Eleven impenetrable particles of unequal masses

Point particles of masses 2, 4, 2, 1, 1, 4, 1, 1, 2, 3 and 3 keep that order in a hard box of length 1. H = −Σ(1/mᵢ)∂ᵢ², and ψ vanishes at every contact, so this is a billiard in an 11-simplex. Bound its ground energy E, in units of π².

Bounds are rounded outwards (lower ones down, upper ones up). Percentages come from the printed bounds.

Equal masses m are free fermions with E = 506/m, and adding mass lowers E, so 253/2 ≤ E ≤ 506.

Let s₀, …, s₁₁ be the gaps. Their product φ is positive, and its local energy Hφ/φ, whose minimum is a lower bound (Barta), is 1/(s₀s₁) + 1/(2s₁s₂) + 1/(s₂s₃) + 2/(s₃s₄) + 2/(s₄s₅) + 1/(2s₅s₆) + 2/(s₆s₇) + 2/(s₇s₈) + 1/(s₈s₉) + 2/(3s₉s₁₀) + 2/(3s₁₀s₁₁). Apply AM–GM with the weights (8, 3, 6, 7, 8, 3, 8, 7, 5, 4, 6)/65. The resulting monomial is least at s = (8, 11, 9, 13, 15, 11, 11, 15, 12, 9, 10, 6)/130, so π²E ≥ 8×65³/(6⁶·7¹⁴·8²⁴·9¹⁸·10¹⁵·11³³·12²⁸·13¹³·15³⁰·16⁸·18⁶)^(1/65), or E ≥ 174.5.

Dropping the kinetic energy of every (k + 1)-th particle turns it into a wall that may stand anywhere. A block between walls costs e/length², and by Hölder the blocks together cost at least (Σ∛e)³. Unequal blocks are triangles and tetrahedra, certified by finite elements. Their e and all cube roots are rounded down.

k | frozen particles | blocks' masses and e | cost
1 | 1, 3, 5, 7, 9, 11 | (4) 1/4; (1) 1; (4) 1/4; (1) 1; (3) 1/3 | (0.629 + 1 + 0.629 + 1 + 0.693)³ ≥ 61.67
1 | 2, 4, 6, 8, 10 | (2) 1/2; (2) 1/2; (1) 1; (1) 1; (2) 1/2; (3) 1/3 | (0.793 + 0.793 + 1 + 1 + 0.793 + 0.693)³ ≥ 130.4
2 | 1, 4, 7, 10 | (4, 2) 1.821; (1, 4) 2.812; (1, 2) 3.643; (3) 1/3 | (1.221 + 1.411 + 1.538 + 0.693)³ ≥ 115.0
2 | 2, 5, 8, 11 | (2) 1/2; (2, 1) 3.643; (4, 1) 2.812; (2, 3) 2.062 | (0.793 + 1.538 + 1.411 + 1.272)³ ≥ 126.0
2 | 3, 6, 9 | (2, 4) 1.821; (1, 1) 5; (1, 1) 5; (3, 3) 5/3 | (1.221 + 1.709 + 1.709 + 1.185)³ ≥ 197.5
3 | 1, 5, 9 | (4, 2, 1) 7.518; (4, 1, 1) 9.474; (3, 3) 5/3 | (1.958 + 2.115 + 1.185)³ ≥ 145.3
3 | 2, 6, 10 | (2) 1/2; (2, 1, 1) 11.25; (1, 1, 2) 11.25; (3) 1/3 | (0.793 + 2.240 + 2.240 + 0.693)³ ≥ 212.3
3 | 3, 7, 11 | (2, 4) 1.821; (1, 1, 4) 9.474; (1, 2, 3) 8.116 | (1.221 + 2.115 + 2.009)³ ≥ 152.7
3 | 4, 8 | (2, 4, 2) 5.861; (1, 4, 1) 10.34; (2, 3, 3) 5.427 | (1.802 + 2.178 + 1.757)³ ≥ 188.8

Each particle moves in k of its k + 1 rows, so E ≥ 61.67 + 130.4 ≥ 192.0, E ≥ (115.0 + 126.0 + 197.5)/2 ≥ 219.2 and E ≥ (145.3 + 212.3 + 152.7 + 188.8)/3 ≥ 233.0. From above, try Πsᵃ, with a power a for each gap.

gap | adjacent Σ1/m | a | Σ(1/m)/(2a − 1) | mean s
s₀ | 1/2 | 5/4 | 1/3 | 3.5/45.5 = 0.077
s₁ | 1/2 + 1/4 = 3/4 | 5/4 | 1/2 | 3.5/45.5 = 0.077
s₂ | 1/4 + 1/2 = 3/4 | 5/4 | 1/2 | 3.5/45.5 = 0.077
s₃ | 1/2 + 1 = 3/2 | 3/2 | 3/4 | 4/45.5 = 0.088
s₄ | 1 + 1 = 2 | 7/4 | 4/5 | 4.5/45.5 = 0.099
s₅ | 1 + 1/4 = 5/4 | 3/2 | 5/8 | 4/45.5 = 0.088
s₆ | 1/4 + 1 = 5/4 | 3/2 | 5/8 | 4/45.5 = 0.088
s₇ | 1 + 1 = 2 | 7/4 | 4/5 | 4.5/45.5 = 0.099
s₈ | 1 + 1/2 = 3/2 | 3/2 | 3/4 | 4/45.5 = 0.088
s₉ | 1/2 + 1/3 = 5/6 | 5/4 | 5/9 | 3.5/45.5 = 0.077
s₁₀ | 1/3 + 1/3 = 2/3 | 5/4 | 4/9 | 3.5/45.5 = 0.077
s₁₁ | 1/3 | 1 | 1/3 | 3/45.5 = 0.066

With Σ(2a + 1) = 45.5 and the fourth column's sum, Dirichlet's integral gives π²E ≤ 44.5×43.5×(421/60)/4. A polynomial factor improves on it:

degree | terms | E ≤ | excess over 233.0 | time
0 | 1 | 344.1 | 48% | 9 ms
1 | 12 | 338.0 | 45% | 10 ms
2 | 78 | 314.3 | 35% | 20 ms
3 | 364 | 306.0 | 31% | 0.4 s

So 233.0 ≤ E ≤ 306.0, where the lower bound is that of k = 3. The last trial state has the mean gaps (0.067, 0.075, 0.075, 0.094, 0.104, 0.089, 0.089, 0.104, 0.094, 0.078, 0.072, 0.059).